Free energy of the Blume–Capel model on the deltoidal trihexagonal lattice with two types of bond

The infinite deltoidal trihexagonal lattice has sites A to F in each cell (x,y). With a bare letter meaning cell 0, the bonds of type 1 are the translates of A–B, A–C, A–F(0,−1), B–D(−1,0), B–E, C–D, C–E(1,−1), D–F and E–F; those of type 2 are the translates of B–E(0,−1), C–E and E–F(−1,0). Each site has a spin σ = +1, 0 or −1. The Boltzmann weight has a factor (3/4)^(σᵢσⱼ) for each bond of type 1, 6^(σᵢσⱼ) for each bond of type 2 and 10^(σᵢ²) for each site. Z sums these weights on a box of N sites with free boundaries. Bound p = lim (ln Z)/N, which is −βf per site.

Bounds are rounded outwards (lower ones down, upper ones up). Gaps and percentages come from the printed numbers.

Label sublattices by x − y mod 3, and give the states +, 0, − independent probabilities (15/43, 2/43, 26/43) on A and D; (1/46, 1/69, 133/138) on B₀, C₁ and F₀; (41/42, 1/84, 1/84) on B₁, C₂ and F₁; (17/18, 1/54, 1/27) on B₂, C₀ and F₂; (1, 0, 0) on E₀; (0, 0, 1) on E₁; (508/509, 1/509, 0) on E₂. By Gibbs–Bogoliubov, p is at least any state's entropy plus its mean log weight, here 0.3654 − 0.2461 ln(3/4) + 0.4686 ln 6 + 0.9769 ln 10, so p ≥ 3.5252.

Order the sites by y, then x, then letter, and write the weight as a product of one factor W per site, which depends on that site and on a few earlier ones, its shield. Summing over the last site turns its W into a number R(shield), and so on backwards, so each site multiplies Z by between min R and max R. Moving a positive factor from some sites in one W to their translates in another leaves p unchanged, and can make R more even. Each site is numbered 0, and its shield 1, 2, … is the first k of its list, but always includes those before the semicolon, with which it interacts.
A: F(0,−1); E(0,−1), F(−1,0), E(1,−1), D(−1,0), E(2,−1)
B: A, D(−1,0), E(0,−1); F(−1,0), E(1,−1), E(−1,0)
C: A, E(1,−1); F(−1,0), B, E(2,−1), E(−1,0)
D: C; E(1,−1), F(−1,0), E(2,−1), B, F(1,−1)
E: C, B, F(−1,0); D, E(−1,0), E(2,−1)
F: E, D; E(2,−1), E(1,−1), F(1,−1), E(3,−1)
Shield states are listed up to reversing all spins.

With nothing moved, only the sites that interact with site 0 matter.
A: W = (3/4)^(σ₀σ₁) · 10^(σ₀²), so R(+) = 15/2 + 1 + 40/3 = 131/6, R(0) = 2×10 + 1 = 21.
B: W = (3/4)^(σ₀σ₁ + σ₀σ₂) · 6^(σ₀σ₃) · 10^(σ₀²), so R(+++) = 4073/108, R(++0) = 1757/72, R(++−) = 15/16 + 1 + 320/3 = 5213/48, R(+0+) = R(0++) = 434/9, R(+00) = R(0+0) = 131/6, R(+0−) = R(0+−) = 329/4, R(+−+) = R(+−−) = R(00+) = 188/3, R(+−0) = R(000) = 2×10 + 1 = 21.
C: W = (3/4)^(σ₀σ₁ + σ₀σ₂) · 10^(σ₀²), so R(++) = 45/8 + 1 + 160/9 = 1757/72, R(+0) = R(0+) = 15/2 + 1 + 40/3 = 131/6, R(+−) = R(00) = 2×10 + 1 = 21.
D: W = (3/4)^(σ₀σ₁) · 10^(σ₀²), so R(+) = 15/2 + 1 + 40/3 = 131/6, R(0) = 2×10 + 1 = 21.
E: W = (3/4)^(σ₀σ₂) · 6^(σ₀σ₁ + σ₀σ₃) · 10^(σ₀²), so R(+++) = 7327/27, R(++0) = R(0++) = 434/9, R(++−) = R(+−−) = R(0+0) = 131/6, R(+0+) = 6503/18, R(+00) = R(00+) = 188/3, R(+0−) = R(000) = 2×10 + 1 = 21, R(+−+) = 480 + 1 + 5/24 = 11549/24, R(+−0) = R(0+−) = 329/4.
F: W = (3/4)^(σ₀σ₁ + σ₀σ₂) · 10^(σ₀²), so R(++) = 45/8 + 1 + 160/9 = 1757/72, R(+0) = R(0+) = 15/2 + 1 + 40/3 = 131/6, R(+−) = R(00) = 2×10 + 1 = 21.
Hence 21 × 21 × 21 × 21 × 21 × 21 ≤ e^(6p) ≤ 131/6 × 5213/48 × 1757/72 × 131/6 × 11549/24 × 1757/72, and 3.044 ≤ p ≤ 3.904.

At k = 1, move factors from 3 of B to 0 of E.
A: W = (3/4)^(σ₀σ₁) · 10^(σ₀²), so R(+) = 15/2 + 1 + 40/3 = 131/6, R(0) = 2×10 + 1 = 21.
B: W = (3/4)^(σ₀σ₁ + σ₀σ₂) · 6^(σ₀σ₃) · 10^(σ₀²) · (1/2)^(σ₃²), so R(+++) = 135/8 + 1/2 + 40/27 = 4073/216, R(++0) = 1757/72, R(++−) = 15/32 + 1/2 + 160/3 = 5213/96, R(+0+) = R(0++) = 217/9, R(+00) = R(0+0) = 131/6, R(+0−) = R(0+−) = 329/8, R(+−+) = R(+−−) = R(00+) = 94/3, R(+−0) = R(000) = 21.
C: W = (3/4)^(σ₀σ₁ + σ₀σ₂) · 10^(σ₀²), so R(++) = 45/8 + 1 + 160/9 = 1757/72, R(+0) = R(0+) = 15/2 + 1 + 40/3 = 131/6, R(+−) = R(00) = 2×10 + 1 = 21.
D: W = (3/4)^(σ₀σ₁) · 10^(σ₀²), so R(+) = 15/2 + 1 + 40/3 = 131/6, R(0) = 2×10 + 1 = 21.
E: W = (3/4)^(σ₀σ₂) · 6^(σ₀σ₁ + σ₀σ₃) · 10^(σ₀²) · 2^(σ₀²), so R(+++) = 14627/27, R(++0) = R(0++) = 859/9, R(++−) = R(+−−) = R(0+0) = 128/3, R(+0+) = 6494/9, R(+00) = R(00+) = 373/3, R(+0−) = R(000) = 2×20 + 1 = 41, R(+−+) = 960 + 1 + 5/12 = 11537/12, R(+−0) = R(0+−) = 327/2.
F: W = (3/4)^(σ₀σ₁ + σ₀σ₂) · 10^(σ₀²), so R(++) = 45/8 + 1 + 160/9 = 1757/72, R(+0) = R(0+) = 15/2 + 1 + 40/3 = 131/6, R(+−) = R(00) = 2×10 + 1 = 21.
Hence 21 × 4073/216 × 21 × 21 × 41 × 21 ≤ e^(6p) ≤ 131/6 × 5213/96 × 1757/72 × 131/6 × 11537/12 × 1757/72, and 3.138 ≤ p ≤ 3.904.

Next, arbitrary moved factors are optimized for each side separately, the lower one by a local search. The upper bound is then the Markov entropy decomposition, which replaces the entropy per site by that of a site given its shield. Gaps are relative to Δ = p − 2.6337, the gain over uniformly random states, which is 0.991 at the midpoint of the best bounds.
k | shield states | p ≥ | p ≤ | gap/Δ | time
1 | 42 | 3.160 | 3.888 | 73% | 0.1 s
2 | 48 | 3.252 | 3.801 | 55% | 0.2 s
3 | 84 | 3.559 | 3.706 | 15% | 0.3 s
4 | 246 | 3.615 | 3.635 | 2.0% | 0.5 s
5 | 732 | 3.615 | 3.632 | 1.7% | 1 s
6 | 2,190 | 3.618 | 3.631 | 1.3% | 9 s

The table's lower bounds first beat the product state's at k = 3. The Bethe approximation, 3.6418, lies 1.1% of Δ above the best upper bound. At k = 4, the upper bound is 3.904 with nothing moved, 3.888 with one-site factors, 3.637 with pairs and 3.635 with triples, as with all factors.

The local distribution that attains the k = 6 upper bound has, uncertified, ⟨σᵢσⱼ⟩ = −0.183 on type 1, ⟨σᵢσⱼ⟩ = 0.928 on type 2 and ⟨σᵢ²⟩ = 0.978, against −0.164, 0.937 and 0.977 in the product state.